Slowest relaxation of a stirred mixture of 3 species

N particles react by
2A ⇌ B + C, k = 2 forward, 3 back
2A ⇌ 2C, k = 1 forward, 1 back
A + B ⇌ 2C, k = 3 forward, 2 back
A + C ⇌ 2C, k = 1 forward, 1 back
2B ⇌ B + C, k = 3 forward, 2 back
2B ⇌ 2C, k = 9 forward, 4 back
at rates k·nn′/N, or k·n(n − 1)/N for like reactants. Bound the master equation's least nonzero decay rate Δ, over all compositions, as N → ∞.

All bounds are rounded outwards (lower ones down, upper ones up). The percentage width comes from the printed bounds.

Write dp/dt = −Hp/N. Detailed balance holds at A:B:C = 3:2:3, so H is similar to a sum of positive terms hᵢⱼ, one for each pair of particles. Two particles: H = [[6,0,0,0,−3,−2], [0,3,0,0,0,−4], [0,0,1,0,0,−2], [0,0,0,24,−2,−8], [−4,0,0,−6,5,0], [−2,−3,−1,−18,0,16]] on AA,AB,AC,BB,BC,CC. So a pair term has norm at most 33.173.

Upper bounds. The fractions obey a′ = −6a² − 3ab − ac + 6bc + 5c², b′ = 2a² − 3ab − 21b² − bc + 10c², c′ = 4a² + 6ab + ac + 21b² − 5bc − 15c². Near an equilibrium, linear observables are eigenfunctions up to an error of order 1/√N, so each nonzero eigenvalue x of the linearized dynamics is at least Δ. Its matrix is minus the Jacobian. For example, by composition A:B:C,
3:2:3 has [[45,−9,−39], [−6,96,−58], [−39,−87,97]]/8, x(4x² − 119x + 711) = 0, so Δ ≤ (119 − √2785)/8 ≤ 8.27837.

Lower bounds. H² sums products of pair terms that coincide (≥ 0), share one particle (T) or are disjoint (R ≥ 0). If T + tR ≥ κH for n particles and some fixed t, averaging over the n-subsets of N particles gives T + tR(n − 3)/(N − 3) ≥ κH(N − 2)/(n − 2). For large N the left side is at most H², so Δ ≥ κ/(n − 2). For n = 3, κ is the least generalized eigenvalue away from the zero mode. On the class of connected states on which H acts:
AAA,AAB,AAC,ABB,ABC,ACC,BBB,BBC,BCC,CCC: H = [[18,0,0,0,−3,−2,0,0,0,0], [0,12,0,0,0,−4,0,−6,−2,0], [0,0,8,0,0,−2,0,0,−6,−6], [0,0,0,30,−2,−8,0,0,−4,0], [−12,0,0,−6,9,0,0,0,−2,−12], [−6,−6,−2,−18,0,18,0,0,0,−6], [0,0,0,0,0,0,72,−4,−8,0], [0,−4,0,0,0,0,−18,34,−4,−24], [0,−2,−4,−6,−1,0,−54,−6,26,0], [0,0,−2,0,−3,−2,0,−18,0,48]], T = [[216,0,0,0,−48,−28,0,0,6,48], [0,102,8,0,0,−44,54,−198,−8,168], [0,12,46,36,18,−10,324,90,−138,−192], [0,0,16,306,−20,−64,0,24,−144,72], [−192,0,24,−60,94,32,0,156,−12,−456], [−84,−66,−10,−144,24,96,0,108,96,−282], [0,8,32,0,0,0,3492,−260,−448,96], [0,−132,40,24,52,48,−1170,878,−28,−1008], [12,−8,−92,−216,−6,64,−3024,−42,670,12], [48,84,−64,54,−114,−94,324,−756,6,1542]], κ = 0.2037
So Δ ≥ 0.203.

Lower bounds on Δ as n grows. Knabe's version uses only the n-particle gap ε and the pair term's norm, and the other columns are κ/(n − 2):
n | largest matrix | gap ε of H ≥ | Knabe (ε − 33.173)/(n − 2) | t = 0 | t = 1 | t = 100 | seconds
3 | 10 | 6.21 | none | 0.203 | 0.203 | 0.203 | 0.02
4 | 15 | 14.62 | none | 1.93 | 4.15 | 8.252 | 0.02
5 | 21 | 26.55 | none | 2.92 | 6.59 | 8.2684 | 0.03
7 | 36 | 49.18 | 3.2014 | 4.24 | 7.93 | 8.2735 | 0.03
10 | 66 | 74.1 | 5.11 | 5.03 | 8.10 | 8.2756 | 0.05
15 | 136 | 115.5 | 6.33 | 5.46 | 8.181 | 8.2767 | 0.09
25 | 351 | 198.3 | 7.17 | 5.69 | 8.227 | 8.27749 | 0.6

So 8.27749 ≤ Δ ≤ 8.27837, a width of 0.011% of the upper bound. A worst state (uncertified) at n = 25, t = 100 has mean composition 39:25:36%, against 37.5:25.0:37.5% for the best equilibrium above.